A ground-state bootstrap for a spin-½ chain with YXY, X and Z terms

Each site n ∈ ℤ has a spin ½, with Pauli matrices Xₙ, Yₙ, Zₙ, and

H = Σₙ [YₙXₙ₊₁Yₙ₊₂ − 2 Xₙ + 2 Zₙ].

Without a trial state, bound ⟨XₙZₙ₊₁⟩ and the energy per site, e, in every translation-invariant ground state.

Bounds are rounded outwards (lower ones down, upper ones up). Widths and percentages come from the printed bounds.

A ground state is stationary and no local operator A can lower its energy, so ⟨[H, A]⟩ = 0 and ⟨A†[H, A]⟩ ≥ 0. Here

[H, Xₙ] = 2i(2Yₙ − Yₙ₋₂Xₙ₋₁Zₙ − ZₙXₙ₊₁Yₙ₊₂),
[H, Yₙ] = 2i(−2Xₙ − 2Zₙ + Yₙ₋₁ZₙYₙ₊₁),
[H, Zₙ] = 2i(2Yₙ + Yₙ₋₂Xₙ₋₁Xₙ − Yₙ₋₁YₙYₙ₊₁ + XₙXₙ₊₁Yₙ₊₂).

A semidefinite program over locally translation-invariant density matrices on four spins gives only ⟨XₙZₙ₊₁⟩ ≥ −0.708. Each line adds one equation, or the real part of one inequality, rescaled and with its strings translated to the origin. It was picked for its gain and brevity, from up to 12 violated ones tried at that step. Its value at the previous optimum and the program's new bound follow.
- A = Y₁X₂ + 2iZ₁X₂ + Z₁Y₂: ⟨18X₁ − 18Z₁ + 16X₁Z₂ − 15Y₁X₂Y₃ + 4X₁Y₂X₃Y₄ − 4Y₁X₂Y₃Z₄⟩ ≥ 16 (was −11.31), and now ⟨XₙZₙ₊₁⟩ ≥ −0.584.
- A = X₁Y₂: ⟨2X₁X₂ + 2X₁Z₂ − 2Y₁Y₂ + Y₁X₂Z₃Y₄⟩ = 0 (was −1.02), and now ⟨XₙZₙ₊₁⟩ ≥ −0.535.
- A = Y₁Z₂: ⟨2X₁Z₂ − Y₁Y₂ + 2Z₁Z₂ − Y₁X₂X₃Y₄⟩ = 0 (was −0.46), and now ⟨XₙZₙ₊₁⟩ ≥ −0.519.
- A = Z₁Y₂: ⟨Y₁Y₂ − 2Z₁X₂ − 2Z₁Z₂ + Y₁X₂X₃Y₄⟩ = 0 (was −0.14), and now ⟨XₙZₙ₊₁⟩ ≥ −0.506.

Starting afresh from ⟨XₙZₙ₊₁⟩ ≤ 0.708:
- A = 2X₁ − 2iY₁ + iY₁Z₂: ⟨6X₁ − 5Z₁ − 4X₁Z₂ + 4Z₁Z₂ + 2X₁Y₂Y₃ − 7Y₁X₂Y₃⟩ ≥ 8 (was −2.83), and now ⟨XₙZₙ₊₁⟩ ≤ 0.231.
- A = X₁ − 2iY₁ + Z₁: ⟨12X₁ − 12Z₁ + 4Y₁Y₃ − 9Y₁X₂Y₃ + Y₁Z₂Y₃⟩ ≥ 16 (was 11.74), and now ⟨XₙZₙ₊₁⟩ ≤ −0.165.
- A = Y₁Z₂: ⟨2X₁Z₂ − Y₁Y₂ + 2Z₁Z₂ − Y₁X₂X₃Y₄⟩ = 0 (was 1.04), and now ⟨XₙZₙ₊₁⟩ ≤ −0.210.
- A = X₁Y₂: ⟨2X₁X₂ + 2X₁Z₂ − 2Y₁Y₂ + Y₁X₂Z₃Y₄⟩ = 0 (was 1.03), and now ⟨XₙZₙ₊₁⟩ ≤ −0.261.

Starting afresh from e ≤ 2.956:
- A = X₁Y₂ − 2iY₁Y₂ + Y₁Z₂: ⟨26X₁ − 26Z₁ − 8X₁X₂ + 16Z₁X₂ − 8Z₁Z₂ + 4Y₁Y₃ − 11Y₁X₂Y₃⟩ ≥ 16 (was −53.67), and now e ≤ 0.045.
- A = 2X₂ − 2iY₂ + iZ₁Y₂: ⟨6X₁ − 5Z₁ − 4Z₁X₂ + 4Z₁Z₂ − 7Y₁X₂Y₃ + 2Y₁Y₂X₃⟩ ≥ 8 (was −4.33), and now e ≤ −1.318.
- A = X₁ − 2iY₁ + Z₁: ⟨12X₁ − 12Z₁ + 4Y₁Y₃ − 9Y₁X₂Y₃ + Y₁Z₂Y₃⟩ ≥ 16 (was 10.16), and now e ≤ −2.428.

The state may be averaged over complex conjugation and over the Pauli strings that commute with H, which settles many equations. With the remaining ones that fit the window (for single strings A within it), and the inequalities of all A on k adjacent spins, the bounds are as follows. Widths are those of e, relative to the estimate |e| ≈ 2.90286 from the trial state below.

spins | k | equations | ⟨XₙZₙ₊₁⟩ | e | width / |e| | time
3 | 1 | 1 | −0.630 to −0.098 | −2.974 to −2.481 | 17% | 0.04 s
4 | 2 | 6 | −0.502 to −0.371 | −2.956 to −2.788 | 5.8% | 0.09 s
5 | 3 | 32 | −0.491 to −0.458 | −2.91118 to −2.869 | 1.5% | 1 s
6 | 3 | 144 | −0.484 to −0.471 | −2.907 to −2.883 | 0.83% | 25 s

A matrix-product state of bond dimension 16 has ⟨XₙZₙ₊₁⟩ = −0.4805 and proves e ≤ −2.90286. On five spins:

conditions | ⟨XₙZₙ₊₁⟩
equations only | −0.492 to 0.578
equations, k = 1 | −0.491 to −0.389
equations, k = 2 | −0.491 to −0.429
equations, k = 3 | −0.491 to −0.458
e ≤ −2.90286 only | −0.509 to −0.432
equations, k = 3, e ≤ −2.90286 | −0.484 to −0.467

The interval from commutators, of width 0.033, is 2.3 times narrower than the one from the trial energy, of width 0.077. On five spins positivity alone gives e ≥ −2.91199, and commutators raise that to −2.91118, closing about 9% of its gap to −2.90286. Without a trial state, the best bounds are −0.484 ≤ ⟨XₙZₙ₊₁⟩ ≤ −0.471 and −2.907 ≤ e ≤ −2.883. They come from the first table's row for six spins. The programs' certificates are not printed.